Hydrogen in a spherical cavity: hypervirial bounds

In atomic units, H = −½∇² − 1/r acts in the 3D continuum region r < 1, with ψ = 0 at r = 1. Use moments of the density to locate E, the second level with ℓ = 0, and its force on the wall at r = R = 1, meaning −∂E/∂R at fixed potential. Levels are counted within that sector.

Bounds, including intermediate ones, are rounded outwards (lower ones down, upper ones up). Gaps come from the printed numbers.

With r = x and e = 2E, u = r × (radial function) obeys −u″ + Qu = eu, where Q = −2/x. Let ∫u² dx = 1 and w = u′(1)². For g(0) = 0, the commutator with g∂ + ∂g gives ⟨Dg⟩ = g(1)w, where Dg = ½g‴ + 2(e − Q)g′ − Q′g. So
  g = x: w = 2e + 2⟨1/x⟩
  g = x²: w = 4e⟨x⟩ + 6
  g = x³: w = 6e⟨x²⟩ + 3 + 10⟨x⟩
  g = x⁴: w = 8e⟨x³⟩ + 12⟨x⟩ + 14⟨x²⟩
  g = x⁵: w = 10e⟨x⁴⟩ + 30⟨x²⟩ + 18⟨x³⟩
  g = x⁶: w = 12e⟨x⁵⟩ + 60⟨x³⟩ + 22⟨x⁴⟩
  g = x⁷: w = 14e⟨x⁶⟩ + 105⟨x⁴⟩ + 26⟨x⁵⟩
If Dg > 0 inside and g(1) ≤ 0, the two sides have opposite signs, so no level has that e. Dg is linear in e, so checking two energies excludes all between. The windows below are placed knowing the levels, from local-energy bounds.

g = −96x² + 509x³ − 934x⁴ + 722x⁵ − 201x⁶ has g(1) = 0 and
  x·Dg = e(−384x² + 3054x³ − 7472x⁴ + 7220x⁵ − 2412x⁶) + 951x − 6118x² + 8584x³ + 936x⁴ − 4422x⁵.
At e = 12 that is 951x − 10726x² + 45232x³ − 88728x⁴ + 82218x⁵ − 28944x⁶, which stays above 1.3x on 0 < x < 1, coming closest near x = 0.27.
At e = 18 that is 951x − 13030x² + 63556x³ − 133560x⁴ + 125538x⁵ − 43416x⁶, which stays above 0.84x on 0 < x < 1, coming closest near x = 0.74.
This excludes 12 ≤ e ≤ 18.

g = x − 7x² − 25x³ + 188x⁴ − 354x⁵ + 272x⁶ − 75x⁷ has g(1) = 0 and
  x·Dg = e(2x − 28x² − 150x³ + 1504x⁴ − 3540x⁵ + 3264x⁶ − 1050x⁷) + 2 − 117x + 2006x² − 7988x³ + 9948x⁴ − 1891x⁵ − 1950x⁶.
At e = 20 that is 2 − 77x + 1446x² − 10988x³ + 40028x⁴ − 72691x⁵ + 63330x⁶ − 21000x⁷, which stays above 0.61 on 0 < x < 1, coming closest near x = 0.05.
At e = 22 that is 2 − 73x + 1390x² − 11288x³ + 43036x⁴ − 79771x⁵ + 69858x⁶ − 23100x⁷, which stays above 0.042 on 0 < x < 1, coming closest near x = 0.23.
This excludes 20 ≤ e ≤ 22.

Local-energy bounds show that the second level is the only one between e = 22 and 57, with the next Δ ≈ 48.6 higher. For each degree of g, linear programs extend chains of excluded windows inwards from those two values until the steps become small, each aimed part of the way to the known level and checked exactly. On what is left, any g with g(1) = 1 puts w between the extremes of Dg.
degree | new windows | e ≥ | e ≤ | gap/Δ | w ≥ | w ≤ | seconds
4 | 0 | 22 | 57 | 0.72 | – | – | 0.05
6 | 0 | 22 | 57 | 0.72 | – | – | 0.06
8 | 5 | 27 | 57 | 0.62 | – | – | 0.2
10 | 5 | 31 | 57 | 0.53 | – | – | 0.2
12 | 18 | 33.0 | 35.0 | 0.041 | 72.4 | 77.5 | 0.6
14 | 17 | 33.06 | 33.84 | 0.016 | 72.5 | 74.6 | 0.8
16 | 10 | 33.09 | 33.61 | 0.011 | 72.5 | 74.0 | 0.7
The best of these give 16.54 ≤ E ≤ 16.81, and the force w/(2R³) = w/2 lies between 36.25 and 37.00.

The eigenfunction has e ≈ 33.14, ⟨1/x⟩ ≈ 3.220, ⟨x⟩ ≈ 0.5033 and ⟨x²⟩ ≈ 0.3253 (uncertified), so the first relation reads w ≈ 66.28 + 6.44 ≈ 72.7.